7 repelling beads joined by 9 springs

Classical beads a to g move in a plane. Each of the springs ab, ac, bc, bf, bg, cd, de, ef, fg has the energy r²/2, and each of the 21 pairs of beads adds 1/r, r being their distance. Springs can cross. Enclose the lowest energy E₀.

Bounds are rounded outwards (lower ones down, upper ones up), the best c down, and energies in other dimensions up. Gaps come from the printed bounds.

For any w > 0, 1/r ≥ m(w) − wr²/2 with m = (3/2)w^(1/3), and equality at w = 1/r³. Giving each pair a weight w leaves Σ m(w) plus a quadratic form in the positions, with the matrix Ω = L − L(w), where L is the springs' graph Laplacian and L(w) that of the weights. So Ω ⪰ 0 proves E₀ ≥ Σ m(w).

Equal weights. The degrees are 2, 4, 3, 2, 2, 3, 2, and det(λ − L) = λ(λ³ − 8λ² + 19λ − 13)(λ³ − 10λ² + 29λ − 21). Its lowest nonzero root, 1.08777, must cover the eigenvalue 7w of L(w), so w = 0.1553 (rounded down) and E₀ ≥ 16.93.

Paths. There are 9, 10, 2 pairs at graph distances D = 1, 2, 3. Try w = c/D³. By Cauchy–Schwarz a pair's r² is at most D times the sum of r² along a shortest path, so it loads each spring there by c/D², shared equally among such paths. The loads, divided by c, are
cd ef: 1 + 3/4 + 1/9 = 1.8611
bc bf: 1 + 3/4 + (1/2)/9 = 1.8056
de: 1 + 2/4 + 1/9 = 1.6111
ab bg: 1 + 2/4 + (1/2)/9 = 1.5556
ac fg: 1 + 1/4 + (1/2)/9 = 1.3056
Loads up to 1 keep Ω ⪰ 0, so c ≈ 0.5373. The unrounded c gives m ≈ 1.2195, 0.6097, 0.4065 and E₀ ≥ 17.88. Testing Ω directly allows c = 0.6495, for 19.05.

Free weights. E is convex in the Gram matrix of the beads, so its minimum in 6 dimensions is easy to find, and its unrounded distances give the best w, here rounded down.
pairs | D | r | w | m
ab bg | 1 | 1.176 | 0.615 | 1.27561
ac fg | 1 | 1.083 | 0.786 | 1.38431
bc bf | 1 | 1.231 | 0.536 | 1.21846
cd ef | 1 | 1.285 | 0.471 | 1.16707
de | 1 | 1.196 | 0.584 | 1.25380
ad eg | 2 | 2.361 | 0.0759 | 0.63509
af cg | 2 | 2.364 | 0.0757 | 0.63454
ag | 2 | 2.262 | 0.0864 | 0.66313
bd be | 2 | 2.067 | 0.113 | 0.72519
ce df | 2 | 1.997 | 0.125 | 0.75000
cf | 2 | 1.952 | 0.134 | 0.76758
ae dg | 3 | 2.878 | 0.0419 | 0.52099
Ω has the diagonal 0.319, 1.472, 0.872, 0.589, 0.589, 0.872, 0.319, and exact elimination finds only the positive pivots 0.319, 1.01, 0.211, 0.009, 0.08, 0.006. So E₀ ≥ 19.3070. Weights of 14 digits (<0.01 s) give 19.314256, and with the best of 150 descents in 2D,
19.314256 ≤ E₀ ≤ 19.314257.

Relative to the upper bound, the gap is 12% with equal weights, 7.4% with paths, 1.4% with the best c and under 0.0001% with free weights. The relaxed optimum spans 2 dimensions (numerically), with Σx² = 5.85, 5.18 along its principal axes. In 1D the best found is 23.827.